Three strictly correlated electrons in a nanocrystal of 11 cubes

In continuous space, the density ρ is constant on unit cubes, listed with their lowest corners: A (1,1,0) 0.4, B (1,1,1) 0.25, C (0,2,1) 0.25, D (0,1,2) 0.1, E (1,1,2) 0.3, F (0,2,2) 0.25, G (0,3,2) 0.3, H (1,3,2) 0.1, J (0,0,3) 0.5, K (0,1,3) 0.3, L (1,1,3) 0.25. Pairs at distance d repel with w = 1/d. V is the least mean repulsion of any plan, a joint distribution of the 3 positions with density ρ.

Bounds on V are rounded outwards (lower ones down, upper ones up). Gaps come from the printed numbers.

With ∫rρ = (2.8, 5.3, 7.25) and ∫r²ρ = 36.50, the mean d² of a pair is at most (36.50 − 88.49/3) ≈ 7.00, which would need a fixed centre of mass. As w is falling and convex in d², V ≥ 1.133.

A plan on cell centres becomes a continuous one, with the same distances, when all particles slide together across their cells. This one gives V ≤ 1.343:
probability | cells | d² | repulsion, rounded
0.1 | ADL | 5, 9, 2 | 0.447 + 0.333 + 0.707 = 1.487
0.15 | AFJ | 6, 11, 5 | 0.408 + 0.302 + 0.447 = 1.157
0.1 | AFL | 6, 9, 3 | 0.408 + 0.333 + 0.577 = 1.318
0.05 | AHK | 8, 10, 6 | 0.354 + 0.316 + 0.408 = 1.078
0.2 | BGK | 6, 5, 5 | 0.408 + 0.447 + 0.447 = 1.302
0.05 | BHK | 5, 5, 6 | 0.447 + 0.447 + 0.408 = 1.302
0.2 | CEJ | 3, 8, 3 | 0.577 + 0.354 + 0.577 = 1.508
0.05 | CJL | 8, 6, 2 | 0.354 + 0.408 + 0.707 = 1.469
0.1 | EGJ | 5, 3, 10 | 0.447 + 0.577 + 0.316 = 1.340

For a lower bound, take any plan and round each coordinate up or down at random, independently and without bias, to a mesh of spacing h. That adds a variance of h²/6 on average, so if w″ ≤ κ the repulsion rises by at most κh²/6 for each pair and axis, or 3κh²/2 in all. Lowering 1/d to (3c² − d²)/(2c³) for d < c makes κ = 2/c³. Whatever the plan, each cell's weight goes equally to its corners, giving node occupations m. So for any potential u on the nodes, the rounded plan costs at least the mesh bound, Σmu + min(repulsion − Σu), minimized over all their configurations. For h = 1 and c = 2.7, with an optimal u rounded:
y = 1, z = 0, x = 1, 2: m = 0.05, 0.05; u = 0.03, 0
y = 2, z = 0, x = 1, 2: m = 0.05, 0.05; u = 0.059, 0.024
y = 1, z = 1, x = 1, 2: m = 0.08125, 0.08125; u = 0.205, 0.132
y = 2, z = 1, x = 0, 1, 2: m = 0.03125, 0.1125, 0.08125; u = 0.202, 0.258, 0.181
y = 3, z = 1, x = 0, 1: m = 0.03125, 0.03125; u = 0.124, 0.173
y = 1, z = 2, x = 0, 1, 2: m = 0.0125, 0.08125, 0.06875; u = 0.273, 0.329, 0.249
y = 2, z = 2, x = 0, 1, 2: m = 0.075, 0.14375, 0.06875; u = 0.328, 0.387, 0.305
y = 3, z = 2, x = 0, 1, 2: m = 0.1, 0.1125, 0.0125; u = 0.239, 0.296, 0.223
y = 4, z = 2, x = 0, 1, 2: m = 0.0375, 0.05, 0.0125; u = 0.077, 0.109, 0.065
y = 0, z = 3, x = 0, 1: m = 0.0625, 0.0625; u = 0.13, 0.167
y = 1, z = 3, x = 0, 1, 2: m = 0.1125, 0.18125, 0.06875; u = 0.283, 0.337, 0.261
y = 2, z = 3, x = 0, 1, 2: m = 0.08125, 0.15, 0.06875; u = 0.318, 0.377, 0.3
y = 3, z = 3, x = 0, 1, 2: m = 0.06875, 0.08125, 0.0125; u = 0.231, 0.286, 0.207
y = 4, z = 3, x = 0, 1, 2: m = 0.0375, 0.05, 0.0125; u = 0.077, 0.109, 0.059
y = 0, z = 4, x = 0, 1: m = 0.0625, 0.0625; u = 0.044, 0.074
y = 1, z = 4, x = 0, 1, 2: m = 0.1, 0.13125, 0.03125; u = 0.166, 0.209, 0.143
y = 2, z = 4, x = 0, 1, 2: m = 0.0375, 0.06875, 0.03125; u = 0.2, 0.26, 0.177
Rounded down, Σmu is 0.6799 and the minimum is 0.4028, with particles at (2, 1, 1), (0, 3, 2) and (1, 1, 4).

Finer meshes, with upper bounds from sliding plans across cells of side h (the best of which stands for V in gap/V), give
h | nodes | c | mesh bound | 3κh²/2, rounded up | V ≥ | V ≤ | gap/V | time
1 | 45 | 2.7 | 1.082 | 0.153 | 0.929 | 1.343 | 33% | 0.04 s
1/2 | 199 | 2.3 | 1.176 | 0.062 | 1.114 | 1.255 | 11% | 0.8 s
1/3 | 529 | 2.2 | 1.196 | 0.032 | 1.164 | 1.240 | 6.1% | 12 s

Averages over the finest plan (uncertified):
one electron in | the others' centre | nearest neighbour
A, around (1.5, 1.5, 0.5) | (0.8, 1.8, 3.0) | 2.5
B, around (1.5, 1.5, 1.5) | (0.6, 2.2, 3.0) | 2.2
C, around (0.5, 2.5, 1.5) | (1.0, 1.2, 3.2) | 2.1
D, around (0.5, 1.5, 2.5) | (1.4, 1.9, 2.3) | 2.0
E, around (1.5, 1.5, 2.5) | (0.4, 1.9, 2.5) | 2.0
F, around (0.5, 2.5, 2.5) | (1.3, 1.2, 2.0) | 2.1
G, around (0.5, 3.5, 2.5) | (1.0, 1.2, 2.5) | 2.3
H, around (1.5, 3.5, 2.5) | (0.8, 1.3, 2.4) | 2.4
J, around (0.5, 0.5, 3.5) | (1.1, 2.2, 2.0) | 2.2
K, around (0.5, 1.5, 3.5) | (1.2, 2.1, 1.9) | 2.1
L, around (1.5, 1.5, 3.5) | (0.8, 1.7, 1.8) | 2.0